A Delsarte–Yudin test of the harmonic frame {0, 1, 4, 7, 9, 15} modulo 24 as a ground state of exp(−r²) on ℂP⁵

N = 24 pure states of a system with 6 levels act as classical particles. Unit vectors x and y have the distance r = √(1 − |⟨x,y⟩|²). The energy E sums exp(−r²) over all 276 pairs, and E₀ is its minimum. The candidate is the states with amplitudes ω^(ja)/√6, where ω = exp(2πi/24), a runs over 0, 1, 4, 7, 9, 15, and j = 0, …, 23.

Bounds are rounded outwards (lower ones down, upper ones up). Unlike other decimals, differences from a bound (also as percentages) use its printed value, and shares of the slack are rounded so that they add up.

Among the a, the differences 1, 2, …, 12 modulo 24 occur 1, 1, 2, 1, 1, 2, 1, 2, 2, 1, 1, 0 times. So |Σ ω^(ja)|² = 5, 1, 8, 1, 5, 4, 5, 9, 8, 1, 5, 4 for j = 1, …, 12, and dividing by 36 gives the squared overlaps.

With t = |⟨x,y⟩|², a pair has f(t) = exp(t − 1). The zonal polynomials of ℂP⁵ are P₁ = (6t − 1)/5, P₂ = (28t² − 14t + 1)/15, P₃ = (120t³ − 108t² + 24t − 1)/35, … Decimals are calculated from unrounded values, and then rounded.
t | partners n | f | P₁ | P₂ | P₃
1/36 | 6 | 0.378242 | −1/6 | 41/972 | −23/1944
1/9 | 3 | 0.411112 | −1/15 | −17/1215 | 121/8505
5/36 | 8 | 0.422692 | −1/30 | −131/4860 | 1111/68040
2/9 | 4 | 0.459426 | 1/15 | −59/1215 | 11/1215
1/4 | 2 | 0.472367 | 1/10 | −1/20 | 1/280
So E/N = ½ Σ n f = 4.83338. The candidate's structure factors S_k = 1 + Σ n P_k are S₁ = 0, S₂ = 284/405, S₃ = 464/405, so it's a 1-design. Any configuration's S_k are sums of squares, and for h = Σ c_k P_k,
2E/N = 24c₀ − h(1) + Σ n (f − h) + Σ_(k≥1) c_k S_k.
A bound needs h ≤ f and c₁, c₂, … ≥ 0.

With S₁ = 0 the 23 partners have the mean t = 3/23, so Jensen's inequality suggests a tangent there. At t = 3/23, f = 0.419134 and f′ = 0.419134, so the tangent is h = 0.43432 + 0.349278 P₁. The slack f − h = (t − 3/23)² f⁽²⁾(ξ)/2 is nonnegative, like every derivative of f. Hence E₀/N ≥ (24c₀ − h(1))/2 ≈ (24 × 0.43432 − 0.783598)/2, and
4.8200 ≤ E₀/N ≤ 4.8334.

These bounds differ by 0.0134, which is 6.2% of the 0.217 saved over random positions. Of the slack, 48.0% comes from t = 1/36, 0.9% from t = 1/9, 0.4% from t = 5/36, 27.3% from t = 2/9 and 23.4% from t = 1/4. The candidate is not a ground state: numerical descent reaches a verified E/N ≤ 4.8205, which is below the candidate's E/N by 0.0129, or 96% of the gap. So 4.8200 ≤ E₀/N ≤ 4.8205.